The Ising ferromagnet in a field on a three-dimensional net with coordination 3, 4, 5 and 6, from its Lee–Yang zeros

The infinite net has sites A to E in each cell (r₁,r₂,r₃). The bonds are A–A(0,0,1), A–B, A–C, A–D(0,−1,0), A–E(0,−1,0), B–B(0,0,1), B–D, C–C(0,0,1), C–E, D–D(0,0,1), D–E(−1,0,0) and their translates, where a bare letter means cell 0. Relative to all spins up, each bond of unlike spins has weight u = e^(−2βJ) = 3/5, and each down spin z = e^(−2βh) = 1/2. Bound p = lim (ln Z)/N per site.

Bounds, including that on the zeros' angle, are rounded outwards (lower ones down, upper ones up). Gaps come from the printed numbers.

By Lee and Yang all zeros lie at z = e^(iθ), so p is the mean of g(x) = ½ ln(1/4 + (1/2)x) over x = 2 − 2cos θ in [0, 4], and g's derivatives alternate in sign. The cluster expansion p = Σ bₖzᵏ gives cₖ = ⟨cos kθ⟩ = −k bₖ, and then ⟨x⟩ = 2 − 2c₁, ⟨x²⟩ = 6 − 8c₁ + 2c₂, and so on.

A cell has one site of coordination 3, two sites of coordination 4, one site of coordination 5 and one site of coordination 6, eleven bonds, no triangles and four four-rings. Expanding the density of down spins on Weitz's tree of self-avoiding walks gives, per cell of five sites:
5b₁ = u³ + 2u⁴ + u⁵ + u⁶, so c₁ ≈ −0.1199
5b₂ = u⁵ + (5/2)u⁶ + u⁷ − u⁸ − u⁹ − (5/2)u¹⁰ − u¹¹ − (3/2)u¹², so c₂ ≈ −0.06940
5b₃ = 2u⁷ + 3u⁸ + (7/3)u⁹ − 2u¹⁰ − 7u¹¹ − (22/3)u¹² − 5u¹³ − u¹⁴ + (16/3)u¹⁵ + 5u¹⁶ + 3u¹⁷ + (10/3)u¹⁸, so c₃ ≈ −0.04433
5b₄ = u⁸ + 3u⁹ + (9/2)u¹⁰ + 7u¹¹ − (7/4)u¹² − 23u¹³ − (67/2)u¹⁴ − 24u¹⁵ + (25/2)u¹⁶ + 45u¹⁷ + (89/2)u¹⁸ + 19u¹⁹ − (17/4)u²⁰ − 17u²¹ − (31/2)u²² − 10u²³ − (35/4)u²⁴, so c₄ ≈ −0.03537
5b₅ = 3u¹⁰ + 6u¹¹ + 7u¹² + 26u¹³ + 15u¹⁴ − (474/5)u¹⁵ − 171u¹⁶ − 90u¹⁷ + 111u¹⁸ + 301u¹⁹ + (1387/5)u²⁰ + 58u²¹ − 162u²² − 262u²³ − 183u²⁴ − (224/5)u²⁵ + 24u²⁶ + 66u²⁷ + 54u²⁸ + 35u²⁹ + (126/5)u³⁰, so c₅ ≈ −0.02880
The next cₖ are about −0.0262, −0.0238, −0.0220, −0.0200.

For k = 0, 1, …, the moments mₖ = ⟨xᵏ⟩ begin 1, 174988/78125, then about 6.82058, 22.8535, 80.1834, 289.051. The means of (4 − x)xᵏ begin 137512/78125, then about 2.13881, 4.42880, 11.2307, 31.6825. These means, and the rules and series below, use the unrounded cₖ.

A Gauss, Radau or Lobatto rule replaces the spectrum by a few weighted nodes with the same moments up to order K, fixing none, one or both ends of x's range as nodes. The others are the roots of a polynomial that is orthogonal under the weight which vanishes at those ends. The rule integrates a Hermite interpolant of g, whose remainder has one sign, so rules with a node at 0 give lower bounds and the others upper bounds.
K = 1: Lobatto gives 0.4400 g(0) + 0.5600 g(4) ≈ −0.305 + 0.227, so p ≥ −0.078.
   Gauss gives g(2.240), so p ≤ 0.158.
K = 2: Radau gives 0.2644 g(0) + 0.7356 g(3.045) ≈ −0.1833 + 0.2105, so p ≥ 0.027.
   Radau gives 0.6320 g(1.215) + 0.3680 g(4) ≈ −0.0486 + 0.1492, so p ≤ 0.101.
K = 3: Lobatto gives 0.1818 g(0) + 0.5354 g(2.071) + 0.2828 g(4) ≈ −0.1260 + 0.0672 + 0.1147, so p ≥ 0.055.
   Gauss, from the roots of x² − 4.2006x + 2.5881, gives 0.4483 g(0.7501) + 0.5517 g(3.451) ≈ −0.105 + 0.188, so p ≤ 0.083.
K = 4: Radau, from the roots of x² − 5.082223x + 5.272763, gives 0.1346 g(0) + 0.4139 g(1.453) + 0.45146 g(3.6295) ≈ −0.0933 − 0.0049 + 0.1637, so p ≥ 0.065.
   Radau, from the roots of x² − 3.1965x + 1.3680, gives 0.34077 g(0.5090) + 0.43467 g(2.687) + 0.22456 g(4) ≈ −0.1166 + 0.1013 + 0.0911, so p ≤ 0.076.

Gaps are relative to the last row's midpoint, p ≈ 0.0713.
K | p ≥ | p ≤ | gap/p
5 | 0.0689 | 0.0732 | 6.0%
6 | 0.0703 | 0.0722 | 2.7%
7 | 0.07089 | 0.07168 | 1.1%
8 | 0.07113 | 0.07149 | 0.50%
9 | 0.07124 | 0.07140 | 0.22%
These rules and 9 exact moments took 5 s. Up to K = 1 the lower rules don't beat the trivial p ≥ 0. The cluster expansion begins with about 0.05996 + 0.008676 + 0.001847 + 0.0005527 ≈ 0.07104. Over a range of z, until the bounds grow wide, K = 8 gives:
z | p ≥ | p ≤
1/10 | 0.012355 | 0.012356
1/4 | 0.032421 | 0.032423
1/2 | 0.07113 | 0.07149
3/4 | 0.114 | 0.126

The magnetization is M = ⟨(3/4)/(1/4 + (1/2)x)⟩. That function's derivatives have the opposite signs, so the K = 9 rules swap sides and give 0.8252 ≤ M ≤ 0.8283. The lowest node of the upper rule for p, x = 0.1516, proves that zeros come within 0.392 radians of z = 1.